Seven quantum particles joined as a network of 11 bonds: bounds from springs

Seven distinguishable particles of mass 1, except that number 6 has mass 4, move in the three-dimensional continuum at zero total momentum. They are bonded along 12, 16, 23, 26, 27, 34, 45, 47, 56, 57, 67, and H = Σpᵢ²/2mᵢ + Σ_bonds v(r), with ħ = 1. Bound the ground-state energy E for v = −1/r and v = r⁴.

Bounds are rounded outwards (lower ones down, upper ones up), and the constants in their formulas in the safe direction. Percentages come from the printed numbers.

If the kinetic energy is at least Σap², with each p conjugate to its bond, then E is at least the sum of the lowest levels e(a) of ap² + v. The naive split divides each particle's 1/2m equally among its bonds. Any springs kr²/2 on the bonds give a split that wastes nothing: if their ground state has ⟨r²⟩ = (3/2)D on a bond, then a = kD²/2 and p = Σₗ⟨rₗ·r⟩pₗ/⟨r²⟩ (optimized Hall–Post). In the tables D, a and e are rounded down in turn, and sums count each bond of a row. For k = 1 the normal modes' z = ω² solve 4z⁶ − 76z⁵ + 572z⁴ − 2171z³ + 4356z² − 4358z + 1690 = 0, and are 1.10, 1.73, 2.40, 3.88, 4.24, 5.66, so Σω = ΣD ≈ 10.32.
bonds | naive a | D | a
12 | 1/4 + 1/8 = 3/8 | 1.07038 | 0.57285
16 | 1/4 + 1/32 = 9/32 | 0.86676 | 0.37563
23 | 1/8 + 1/4 = 3/8 | 1.10703 | 0.61275
26 | 1/8 + 1/32 = 5/32 | 0.70855 | 0.25102
27 | 1/8 + 1/8 = 1/4 | 0.94898 | 0.45028
34 | 1/4 + 1/6 = 5/12 | 1.13645 | 0.64575
45 | 1/6 + 1/6 = 1/3 | 1.03327 | 0.53382
47 | 1/6 + 1/8 = 7/24 | 0.98727 | 0.48735
56 | 1/6 + 1/32 = 19/96 | 0.78810 | 0.31055
57 | 1/6 + 1/8 = 7/24 | 0.95948 | 0.46030
67 | 1/32 + 1/8 = 5/32 | 0.71093 | 0.25271

For v = −1/r, scaling gives e(a) = −0.25/a. The best springs obey k ∝ 1/D^(3/2), solved by iteration (0.06 s) and rounded.
bond | naive e | e at k = 1 | tuned k | D | a | e
12 | −0.6667 | −0.4365 | 0.39 | 1.5386 | 0.4616 | −0.5416
16 | −0.8889 | −0.6656 | 0.58 | 1.1812 | 0.4046 | −0.6179
23 | −0.6667 | −0.4080 | 0.26 | 2.0295 | 0.5354 | −0.4670
26 | −1.6000 | −0.9960 | 0.93 | 0.8637 | 0.3468 | −0.7209
27 | −1.0000 | −0.5553 | 0.54 | 1.2360 | 0.4124 | −0.6063
34 | −0.6000 | −0.3872 | 0.23 | 2.1989 | 0.5560 | −0.4497
45 | −0.7500 | −0.4684 | 0.36 | 1.6346 | 0.4809 | −0.5199
47 | −0.8572 | −0.5130 | 0.38 | 1.5559 | 0.4599 | −0.5436
56 | −1.2632 | −0.8051 | 0.78 | 0.9698 | 0.3667 | −0.6818
57 | −0.8572 | −0.5432 | 0.52 | 1.2751 | 0.4227 | −0.5915
67 | −1.6000 | −0.9893 | 1 | 0.8227 | 0.3384 | −0.7388
Summing over bonds gives E ≥ −10.7499 (naive), −6.7676 (k = 1) and −6.4790 (tuned k). Parabolas α + 0.283 kr²/2 that touch v lie above it, so envelope theory gives Σα + (3/2)Σω ≤ −8.6331 + 10.8170 × √0.283, and E ≤ −2.8786. A Gaussian with variances sD has ⟨H⟩ ≤ 2.7043/s − 7.7118/√s, so E ≤ −5.4978 at s = 0.492. Write it as exp(−ρ²/4s). Any function of this hyperradius ρ sees at most −0.60096∇² − 31.332/ρ in 18 dimensions, the operator that reproduces those terms, so E ≤ −5.6523.
Thus −6.4790 ≤ E ≤ −5.6523. Relative to the best upper bound, the three splits fall short by 90%, 20% and 15%, and the envelope misses by 49%. Tuning the springs closes 26% of the gap left at k = 1.

For v = r⁴, scaling gives e(a) ≥ 3.79967 a^(2/3). The best springs obey k ∝ D, solved by iteration (0.07 s) and rounded.
bond | naive e | e at k = 1 | tuned k | D | a | e
12 | 1.975 | 2.6208 | 0.98 | 1.12186 | 0.61669 | 2.7529
16 | 1.631 | 1.9781 | 0.82 | 0.94019 | 0.36242 | 1.9314
23 | 1.975 | 2.7411 | 0.98 | 1.13257 | 0.62853 | 2.7880
26 | 1.102 | 1.5119 | 0.69 | 0.79208 | 0.21644 | 1.3697
27 | 1.507 | 2.2322 | 0.89 | 1.02488 | 0.46741 | 2.2884
34 | 2.119 | 2.8387 | 1 | 1.15093 | 0.66231 | 2.8870
45 | 1.826 | 2.5003 | 0.94 | 1.08093 | 0.54915 | 2.5480
47 | 1.671 | 2.3530 | 0.9 | 1.03948 | 0.48623 | 2.3494
56 | 1.290 | 1.7424 | 0.76 | 0.87772 | 0.29274 | 1.6752
57 | 1.671 | 2.2651 | 0.9 | 1.03120 | 0.47851 | 2.3245
67 | 1.102 | 1.5187 | 0.7 | 0.80345 | 0.22593 | 1.4094
Summing over bonds gives E ≥ 17.869 (naive), 24.3023 (k = 1) and 24.3239 (tuned k). Parabolas α + 3.62 kr²/2 that touch v lie below it, so envelope theory gives Σα + (3/2)Σω ≥ −6.907 + 14.548 × √3.62, and E ≥ 20.772. A Gaussian with variances sD has ⟨H⟩ ≤ 3.6372/s + 167.34 s², so E ≤ 24.631 at s = 0.222. Functions of its hyperradius see at most −0.80827∇² + 0.46484 ρ⁴ in 18 dimensions, so E ≤ 24.550.
Thus 24.3239 ≤ E ≤ 24.550. Relative to the best upper bound, the three splits fall short by 27%, 1.0% and 0.92%, and the envelope misses by 15%. Tuning the springs closes 9% of the gap left at k = 1.